Two strictly correlated electrons in a dot of 16 squares

In the continuous plane, the density ρ is constant on unit squares, listed with their lowest corners: A (0,0) 0.1, B (1,0) 0.1, C (2,0) 0.1, D (3,0) 0.1, E (0,1) 0.1, F (1,1) 0.15, G (2,1) 0.2, H (3,1) 0.1, J (0,2) 0.1, K (1,2) 0.2, L (2,2) 0.2, M (3,2) 0.15, P (1,3) 0.1, Q (2,3) 0.15, R (3,3) 0.1, Y (1,4) 0.05. Pairs at distance d repel with w = 1/d. V is the least mean repulsion of any plan, a joint distribution of the 2 positions with density ρ.

Bounds on V are rounded outwards (lower ones down, upper ones up). Gaps come from the printed numbers.

With ∫rρ = (4.25, 4.1) and ∫r²ρ ≈ 22.03, the mean d² of a pair is at most about 2(22.03 − 34.87/2) = 9.19, which would need a fixed centre of mass. As w is falling and convex in d², V ≥ 0.329.

A plan on cell centres becomes a continuous one, with the same distances, when all particles slide together across their cells. This one gives V ≤ 0.383:
probability | cells | d² | repulsion, rounded
0.1 | AL | 8 | 0.354
0.05 | BL | 5 | 0.447
0.05 | BQ | 10 | 0.316
0.1 | CQ | 9 | 0.333
0.1 | DK | 8 | 0.354
0.05 | EL | 5 | 0.447
0.05 | EM | 10 | 0.316
0.05 | FM | 5 | 0.447
0.1 | FR | 8 | 0.354
0.05 | GJ | 5 | 0.447
0.1 | GP | 5 | 0.447
0.05 | GY | 10 | 0.316
0.1 | HK | 5 | 0.447
0.05 | JM | 9 | 0.333

For a lower bound, take any plan and round each coordinate up or down at random, independently and without bias, to a mesh of spacing h. That adds a variance of h²/6 on average, so if w″ ≤ κ the repulsion rises by at most κh²/6 for each pair and axis, or κh²/3 in all. Lowering 1/d to (3c² − d²)/(2c³) for d < c makes κ = 2/c³. Whatever the plan, each cell's weight goes equally to its corners, giving node occupations m. So for any potential u on the nodes, the rounded plan costs at least the mesh bound, Σmu + min(repulsion − Σu), minimized over all their configurations. For h = 1 and c = 2.9, with an optimal u rounded:
y = 0, x = 0, 1, 2, 3, 4: m = 0.025, 0.05, 0.05, 0.05, 0.025; u = 0, 0.042, 0.059, 0.042, 0.003
y = 1, x = 0, 1, 2, 3, 4: m = 0.05, 0.1125, 0.1375, 0.125, 0.05; u = 0.039, 0.118, 0.157, 0.14, 0.064
y = 2, x = 0, 1, 2, 3, 4: m = 0.05, 0.1375, 0.1875, 0.1625, 0.0625; u = 0.056, 0.158, 0.219, 0.199, 0.097
y = 3, x = 0, 1, 2, 3, 4: m = 0.025, 0.1, 0.1625, 0.15, 0.0625; u = 0.039, 0.135, 0.196, 0.157, 0.08
y = 4, x = 1, 2, 3, 4: m = 0.0375, 0.075, 0.0625, 0.025; u = 0.059, 0.098, 0.081, 0.04
y = 5, x = 1, 2: m = 0.0125, 0.0125; u = 0, 0.014
Rounded down, Σmu is 0.2594 and the minimum is 0.0777, with particles at (1, 1) and (4, 4).

Finer meshes, with upper bounds from sliding plans across cells of side h (the best of which stands for V in gap/V), give
h | nodes | c | mesh bound | κh²/3, rounded up | V ≥ | V ≤ | gap/V | time
1 | 26 | 2.9 | 0.337 | 0.028 | 0.309 | 0.383 | 20% | 0.02 s
1/2 | 83 | 2.7 | 0.3515 | 0.0085 | 0.3430 | 0.3661 | 6.4% | 0.03 s
1/3 | 172 | 2.7 | 0.3530 | 0.0038 | 0.3492 | 0.3636 | 4.0% | 0.07 s
1/4 | 293 | 2.7 | 0.3536 | 0.0022 | 0.3514 | 0.3625 | 3.1% | 0.2 s
1/6 | 631 | 2.7 | 0.3540 | 0.0010 | 0.3530 | 0.3617 | 2.4% | 0.7 s
1/8 | 1097 | 2.6 | 0.3564 | 0.0006 | 0.3558 | 0.3614 | 1.5% | 3 s

Averages over the finest plan (uncertified):
one electron in | its partner's position | distance
A, around (0.5, 0.5) | (2.5, 2.5) | 2.9
B, around (1.5, 0.5) | (2.5, 3.1) | 2.8
C, around (2.5, 0.5) | (2.0, 3.2) | 2.8
D, around (3.5, 0.5) | (1.7, 2.5) | 2.8
E, around (0.5, 1.5) | (3.1, 2.4) | 2.8
F, around (1.5, 1.5) | (3.4, 3.3) | 2.7
G, around (2.5, 1.5) | (1.4, 3.7) | 2.7
H, around (3.5, 1.5) | (1.0, 2.5) | 2.7
J, around (0.5, 2.5) | (3.1, 1.8) | 2.7
K, around (1.5, 2.5) | (3.5, 1.1) | 2.7
L, around (2.5, 2.5) | (1.0, 0.6) | 2.8
M, around (3.5, 2.5) | (0.9, 1.7) | 2.8
P, around (1.5, 3.5) | (2.7, 1.1) | 2.7
Q, around (2.5, 3.5) | (1.9, 0.8) | 2.8
R, around (3.5, 3.5) | (1.6, 1.6) | 2.7
Y, around (1.5, 4.5) | (2.3, 1.7) | 2.9